An electron in a layer with a Coulomb-like wall potential and an electric field: Temple and Lehmann bounds

In effective atomic units, H = −½ d²/dz² − 0.5/z + z acts in the 1D continuum region 0 < z < 3, with ψ = 0 on both walls. The electric force is 1, towards the left wall. Enclose E, the second level.

Bounds, including intermediate ones, are rounded outwards (lower ones down, upper ones up). Gaps and percentages come from the printed numbers.

If E < ρ ≤ E₃, the third level, then (H − E)(H − ρ) ≥ 0. That gives Temple's E ≥ ⟨H⟩ − variance/(ρ − ⟨H⟩) whenever ⟨H⟩ < ρ. The term z is at least 0. Removing the wall at z = 3 lowers every level, to the Coulomb level n = 3, so E₃ ≥ −0.5²/(2·3²) ≥ −0.01389. A share 0.16 of the kinetic energy holds −0.5/z above its level n = 1, −0.125/0.16. The other 0.84 sees the empty cavity, whose third level exceeds 4.934, so E₃ ≥ 0.84·4.934 − 0.125/0.16 ≥ 3.363. The tangent 0.5/z ≤ (3/32)/z² + 2/3 turns the empty cavity's Bessel order 1/2 into 1/4. That function's third positive zero exceeds 9.042, so E₃ ≥ 9.042²/18 − 2/3 ≥ 3.875. For a higher floor, a polynomial with two nodes whose local energy Hψ/ψ is proved to exceed 5.89 shows that E₃ does too. Rounding down, take ρ = 5.8.

Put z = 3x and write ψ = f(x). On 0 < x < 1,
  Hf = [−x f″ − (3 − 54x²)f]/(18x).
The measure is dx, and f needs f(0) = 0 and f(1) = 0. The first four basis functions are
  f₁ = x − x²,  Hf₁ = −1/18 + (1/6)x + 3x² − 3x³
  f₂ = x² − x³,  Hf₂ = −1/9 + (1/6)x + (1/6)x² + 3x³ − 3x⁴
  f₃ = x³ − x⁴,  Hf₃ = −(1/3)x + ½x² + (1/6)x³ + 3x⁴ − 3x⁵
  f₄ = x⁴ − x⁵,  Hf₄ = −(2/3)x² + (17/18)x³ + (1/6)x⁴ + 3x⁵ − 3x⁶
i, j | ⟨fᵢ, fⱼ⟩ | ⟨fᵢ, Hfⱼ⟩ | ⟨Hfᵢ, Hfⱼ⟩
1, 1 | 1/30 | 59/1080 | 1259/11340
1, 2 | 1/60 | 61/1890 | 3683/45360
2, 2 | 1/105 | 17/756 | 527/7560
1, 3 | 1/105 | 13/630 | 5/84
2, 3 | 1/168 | 1/63 | 857/15120
3, 3 | 1/252 | 61/5040 | 2131/41580
1, 4 | 1/168 | 53/3780 | 2059/45360
2, 4 | 1/252 | 5/432 | 1469/31185
3, 4 | 1/360 | 779/83160 | 1703/36960
4, 4 | 1/495 | 3797/498960 | 13627/308880

The 2×2 secular equation 126ε² − 616ε + 593 = 0 has roots 1.3180 and 3.5710 (rounded up), so E ≤ 3.5710. Lehmann's vector, which maximizes the Temple bound, is near
  f = 2f₁ − 5f₂ = 2x − 7x² + 5x³,
  Hf = 4/9 − ½x + (31/6)x² − 21x³ + 15x⁴,
with ⟨H⟩ = 511/144 ≈ 3.5486 and variance 2.1840. Subtracting 2.1840/2.2514 ≈ 0.9701 gives E ≥ 2.578.
The 3×3 secular equation 108ε³ − 1221ε² + 3780ε − 3079 = 0 has roots 1.2925, 3.2726 and 6.7407 (rounded up), so E ≤ 3.2726. Lehmann's vector is near
  f = 3f₁ − 10f₂ + 5f₃ = 3x − 13x² + 15x³ − 5x⁴,
  Hf = 17/18 − (17/6)x + (59/6)x² − (229/6)x³ + 45x⁴ − 15x⁵,
with ⟨H⟩ = 2089/636 ≈ 3.2846 and variance 1.0365. Subtracting 1.0365/2.5154 ≈ 0.4121 gives E ≥ 2.872.
The 4×4 secular equation 7128ε⁴ − 163152ε³ + 1167108ε² − 3015936ε + 2278963 = 0 has roots 1.2902, 3.2519, 6.3551 and 11.992 (rounded up), so E ≤ 3.2519. Lehmann's vector is near
  f = 2f₁ − f₂ − 14f₃ + 11f₄ = 2x − 3x² − 13x³ + 25x⁴ − 11x⁵,
  Hf = (29/6)x − (17/2)x² − (17/18)x³ − (223/6)x⁴ + 75x⁵ − 33x⁶,
with ⟨H⟩ = 7753/2304 ≈ 3.3650 and variance 0.3971. Subtracting 0.3971/2.435 ≈ 0.1631 gives E ≥ 3.201.

More polynomials close the gap, which is given relative to Δ = E₃ − E ≈ 2.67:
functions | Ritz upper | Temple with Ritz's vector | Lehmann lower | gap/Δ | seconds
2 | 3.58 | 2.54 | 2.57 | 0.38 | 0.003
3 | 3.28 | 2.76 | 2.88 | 0.15 | 0.003
4 | 3.252 | 2.946 | 3.204 | 0.018 | 0.004
5 | 3.2245 | 3.2116 | 3.2225 | 7.5e-4 | 0.005
7 | 3.22382 | 3.22285 | 3.22356 | 9.7e-5 | 0.008
9 | 3.2237968 | 3.2237904 | 3.2237947 | 7.9e-7 | 0.01
12 | 3.22379663594 | 3.22379663495 | 3.22379663567 | 1.0e-10 | 0.03

The lower bound that each floor gives, with four functions:
floor | ρ | Lehmann
free atom | −0.01389 | no bound
shared kinetic energy | 3.363 | 1.3029
inverse-square tangent | 3.875 | 2.7320
local energy | 5.89 | 3.2105
At ρ = 5.8, raising the lower bound from 3.204 to 3.22379663567 closes 41% of the 4-function gap.

Local-energy bounds on the same level with ∂ψ/∂z = −σψ at z = 3:
σ | lower | upper
0 | 2.6492 | 2.6493
0.3 | 2.7391 | 2.7392
3 | 3.0390 | 3.0391
∞ (ψ = 0) | 3.2237 | 3.2238